Ising dimerized zigzag chain, with J₁, J₂, J₃, J₄, J₅ and h

Each cell of an infinite dimerized zigzag chain has spins a and b, each ±1. A prime marks a spin of the previous cell, and a double prime one of the cell before that. The energy is the sum over cells of w = J₁ab + J₂ab′ + J₃(aa′ + bb′) + J₄ab″ + J₅(abb′ + aa′b′) − h(a + b). Bound the least energy per cell, E₀, over all sequences, for (J₁, J₂, J₃, J₄, J₅, h) = (4, 4, 1, −2, −1, 1), (−2, 3, 2, 3, 2, 1) and (−4, 2, 7, 5, 2, 4).

Write a cell (a, b) as U = ++, X = +−, Y = −+ or D = −−. A sequence is a walk v → v′ on 16 states, the last two cells, and w(x) is the cost of appending x. For any function u, u(v′) − u(v) telescopes, so E₀ ≥ min [w + u(v′) − u(v)] over all steps. Any cycle's mean cost is an upper bound, and the best u reaches the minimum mean cycle.

For (4, 4, 1, −2, −1, 1), no step is cheaper than appending X to UD, so E₀ ≥ −4 − 4 − 2 − 2 = −12. Let fₖ(v) = min [w + fₖ₋₁(v′)], with f₀ = 0, be the least cost of k steps from v.

v | w(U) | w(X) | w(Y) | w(D) | f₁ | f₂ | f₃ | f₄
UU | 4 | −2 | −4 | 2 | −4 | −10 | −16 | −24
UX | −2 | −8 | −2 | 12 | −8 | −14 | −22 | −28
UY | 4 | −2 | −4 | 2 | −4 | −10 | −16 | −24
UD | −6 | −12 | 2 | 16 | −12 | −18 | −26 | −32
XU | 8 | 2 | −8 | −2 | −8 | −14 | −20 | −28
XX | 2 | −4 | −6 | 8 | −6 | −14 | −20 | −26
XY | 8 | 2 | −8 | −2 | −8 | −14 | −20 | −28
XD | −2 | −8 | −2 | 12 | −8 | −14 | −22 | −28
YU | 4 | −2 | −4 | 2 | −4 | −10 | −16 | −24
YX | −2 | −8 | −2 | 12 | −8 | −14 | −22 | −28
YY | 4 | −2 | −4 | 2 | −4 | −10 | −16 | −24
YD | −6 | −12 | 2 | 16 | −12 | −18 | −26 | −32
DU | 8 | 2 | −8 | −2 | −8 | −14 | −20 | −28
DX | 2 | −4 | −6 | 8 | −6 | −14 | −20 | −26
DY | 8 | 2 | −8 | −2 | −8 | −14 | −20 | −28
DD | −2 | −8 | −2 | 12 | −8 | −14 | −22 | −28

Cutting the walk into free pieces of k steps gives E₀ ≥ min fₖ/k = −12, −9, −26/3, −8. Karp's algorithm finds the cycle (XYD), which gives E₀ ≤ −20/3, leaving gaps of 29%, 13%, 11%, 7.1%. Gaps are relative to the full range of the energy per cell, from the minimum to the maximum mean cycle, 56/3. Take u = min [fₖ + (20/3)k] over k = 0 to 4. Then no excess Δ = w + u(v′) − u(v) + 20/3 is negative:

v | u | Δ(U) | Δ(X) | Δ(Y) | Δ(D)
UU | 0 | 32/3 | 8/3 | 8/3 | 8/3
UX | −2 | 16/3 | 0 | 16/3 | 56/3
UY | 0 | 32/3 | 8/3 | 8/3 | 8/3
UD | −6 | 16/3 | 0 | 40/3 | 80/3
XU | −4/3 | 16 | 8 | 0 | 0
XX | −2/3 | 8 | 8/3 | 0 | 40/3
XY | −4/3 | 16 | 8 | 0 | 0
XD | −2 | 16/3 | 0 | 16/3 | 56/3
YU | 0 | 32/3 | 8/3 | 8/3 | 8/3
YX | −2 | 16/3 | 0 | 16/3 | 56/3
YY | 0 | 32/3 | 8/3 | 8/3 | 8/3
YD | −6 | 16/3 | 0 | 40/3 | 80/3
DU | −4/3 | 16 | 8 | 0 | 0
DX | −2/3 | 8 | 8/3 | 0 | 40/3
DY | −4/3 | 16 | 8 | 0 | 0
DD | −2 | 16/3 | 0 | 16/3 | 56/3

Δ vanishes along YD → DX → XY → YD, which repeats (XYD), so E₀ = (3J₄ + 6J₅ + 2h − J₁ − J₂ − 2J₃)/3 = −20/3. No other cycle ties. A cheapest fault, …(XYD) XXYD (XYD)…, pays 8/3 on DX → XX. Now vary h ≥ 0 alone. As E₀ is concave, certificates at the crossings and limits (not shown) prove the whole table.

a ground state | E₀ | range
(XYD) | (2h − 22)/3 | 0 ≤ h ≤ 2
(XXYY) | −6 | 2 ≤ h ≤ 4
(UYX) | (−10 − 2h)/3 | 4 ≤ h ≤ 7
(U) | 6 − 2h | h ≥ 7

For (−2, 3, 2, 3, 2, 1), no step is cheaper than appending U to XX, so E₀ ≥ −2 − 3 − 3 − 4 − 2 = −14.

v | w(U) | w(X) | w(Y) | w(D) | f₁ | f₂ | f₃ | f₄
UU | 10 | 8 | −8 | −10 | −10 | −18 | −24 | −30
UX | −8 | 6 | 2 | 0 | −8 | −14 | −20 | −26
UY | 2 | 0 | 0 | −2 | −2 | −10 | −16 | −22
UD | −8 | 6 | 2 | 0 | −8 | −14 | −20 | −26
XU | 4 | 2 | −2 | −4 | −4 | −12 | −18 | −24
XX | −14 | 0 | 8 | 6 | −14 | −18 | −26 | −32
XY | −4 | −6 | 6 | 4 | −6 | −14 | −22 | −28
XD | −14 | 0 | 8 | 6 | −14 | −18 | −26 | −32
YU | 10 | 8 | −8 | −10 | −10 | −18 | −24 | −30
YX | −8 | 6 | 2 | 0 | −8 | −14 | −20 | −26
YY | 2 | 0 | 0 | −2 | −2 | −10 | −16 | −22
YD | −8 | 6 | 2 | 0 | −8 | −14 | −20 | −26
DU | 4 | 2 | −2 | −4 | −4 | −12 | −18 | −24
DX | −14 | 0 | 8 | 6 | −14 | −18 | −26 | −32
DY | −4 | −6 | 6 | 4 | −6 | −14 | −22 | −28
DD | −14 | 0 | 8 | 6 | −14 | −18 | −26 | −32

So E₀ ≥ min fₖ/k = −14, −9, −26/3, −8. Karp's algorithm finds the cycle (UD), which gives E₀ ≤ −6, leaving gaps of 50%, 19%, 17%, 13%. Gaps are relative to the full range, 16. Take u = min [fₖ + 6k] over k = 0 to 4. Then no excess Δ = w + u(v′) − u(v) + 6 is negative:

v | u | Δ(U) | Δ(X) | Δ(Y) | Δ(D)
UU | −6 | 16 | 18 | 4 | 0
UX | −2 | 0 | 6 | 6 | 0
UY | 0 | 2 | 4 | 6 | 2
UD | −2 | 0 | 6 | 6 | 0
XU | 0 | 4 | 6 | 4 | 0
XX | −8 | 0 | 6 | 18 | 12
XY | −4 | 0 | 2 | 16 | 12
XD | −8 | 0 | 6 | 18 | 12
YU | −6 | 16 | 18 | 4 | 0
YX | −2 | 0 | 6 | 6 | 0
YY | 0 | 2 | 4 | 6 | 2
YD | −2 | 0 | 6 | 6 | 0
DU | 0 | 4 | 6 | 4 | 0
DX | −8 | 0 | 6 | 18 | 12
DY | −4 | 0 | 2 | 16 | 12
DD | −8 | 0 | 6 | 18 | 12

Δ vanishes along UD → DU → UD, which repeats (UD), so E₀ = J₁ − J₂ − 2J₃ + J₄ = −6. Other cycles, such as (UDD), have no excess either. In all, 4 steps on 3 states lie on such cycles. The largest eigenvalue of their adjacency matrix is the root 1.3247 of x³ − x − 1, whose logarithm, 0.281, is the residual entropy per cell. Now vary h ≥ 0 alone.

a ground state | E₀ | range
(UDD) | (2h − 20)/3 | 0 ≤ h ≤ 1
(UD) | −6 | 1 ≤ h ≤ 3
(UUD) | (−12 − 2h)/3 | 3 ≤ h ≤ 6
(UX) | −2 − h | 6 ≤ h ≤ 14
(U) | 12 − 2h | h ≥ 14

For (−4, 2, 7, 5, 2, 4), no step is cheaper than appending U to XD, so E₀ ≥ −4 − 2 − 14 − 5 − 8 = −33.

v | w(U) | w(X) | w(Y) | w(D) | f₁ | f₂ | f₃ | f₄
UU | 13 | 11 | −7 | −17 | −17 | −40 | −47 | −70
UX | −13 | 21 | −9 | 1 | −13 | −32 | −43 | −64
UY | −5 | −7 | 11 | 1 | −7 | −22 | −45 | −52
UD | −23 | 11 | 1 | 11 | −23 | −30 | −53 | −60
XU | 3 | 1 | 3 | −7 | −7 | −30 | −37 | −60
XX | −23 | 11 | 1 | 11 | −23 | −30 | −53 | −60
XY | −15 | −17 | 21 | 11 | −17 | −32 | −55 | −62
XD | −33 | 1 | 11 | 21 | −33 | −40 | −63 | −70
YU | 13 | 11 | −7 | −17 | −17 | −40 | −47 | −70
YX | −13 | 21 | −9 | 1 | −13 | −32 | −43 | −64
YY | −5 | −7 | 11 | 1 | −7 | −22 | −45 | −52
YD | −23 | 11 | 1 | 11 | −23 | −30 | −53 | −60
DU | 3 | 1 | 3 | −7 | −7 | −30 | −37 | −60
DX | −23 | 11 | 1 | 11 | −23 | −30 | −53 | −60
DY | −15 | −17 | 21 | 11 | −17 | −32 | −55 | −62
DD | −33 | 1 | 11 | 21 | −33 | −40 | −63 | −70

So E₀ ≥ min fₖ/k = −33, −20, −21, −35/2. Karp's algorithm finds the cycle (UD), which gives E₀ ≤ −15, leaving gaps of 50%, 14%, 17%, 6.9%. Gaps are relative to the full range, 36. Take u = min [fₖ + 15k] over k = 0 to 4. Then no excess Δ = w + u(v′) − u(v) + 15 is negative:

v | u | Δ(U) | Δ(X) | Δ(Y) | Δ(D)
UU | −10 | 28 | 32 | 18 | 0
UX | −4 | 6 | 32 | 0 | 2
UY | 0 | 0 | 4 | 26 | 8
UD | −8 | 0 | 26 | 14 | 16
XU | 0 | 8 | 12 | 18 | 0
XX | −8 | 0 | 26 | 14 | 16
XY | −10 | 0 | 4 | 46 | 28
XD | −18 | 0 | 26 | 34 | 36
YU | −10 | 28 | 32 | 18 | 0
YX | −4 | 6 | 32 | 0 | 2
YY | 0 | 0 | 4 | 26 | 8
YD | −8 | 0 | 26 | 14 | 16
DU | 0 | 8 | 12 | 18 | 0
DX | −8 | 0 | 26 | 14 | 16
DY | −10 | 0 | 4 | 46 | 28
DD | −18 | 0 | 26 | 34 | 36

Δ vanishes along UD → DU → UD, which repeats (UD), so E₀ = J₁ − J₂ − 2J₃ + J₄ = −15. No other cycle ties. A cheapest fault, …(UD) UUD (UD)…, pays 8 on DU → UU. Now vary J₃ alone.

a ground state | E₀ | range
(X) | 2J₃ − 3 | J₃ ≤ −3
(UUDD) | −9 | −3 ≤ J₃ ≤ 2
(UUD) | (−23 − 2J₃)/3 | 2 ≤ J₃ ≤ 5
(UD) | −1 − 2J₃ | J₃ ≥ 5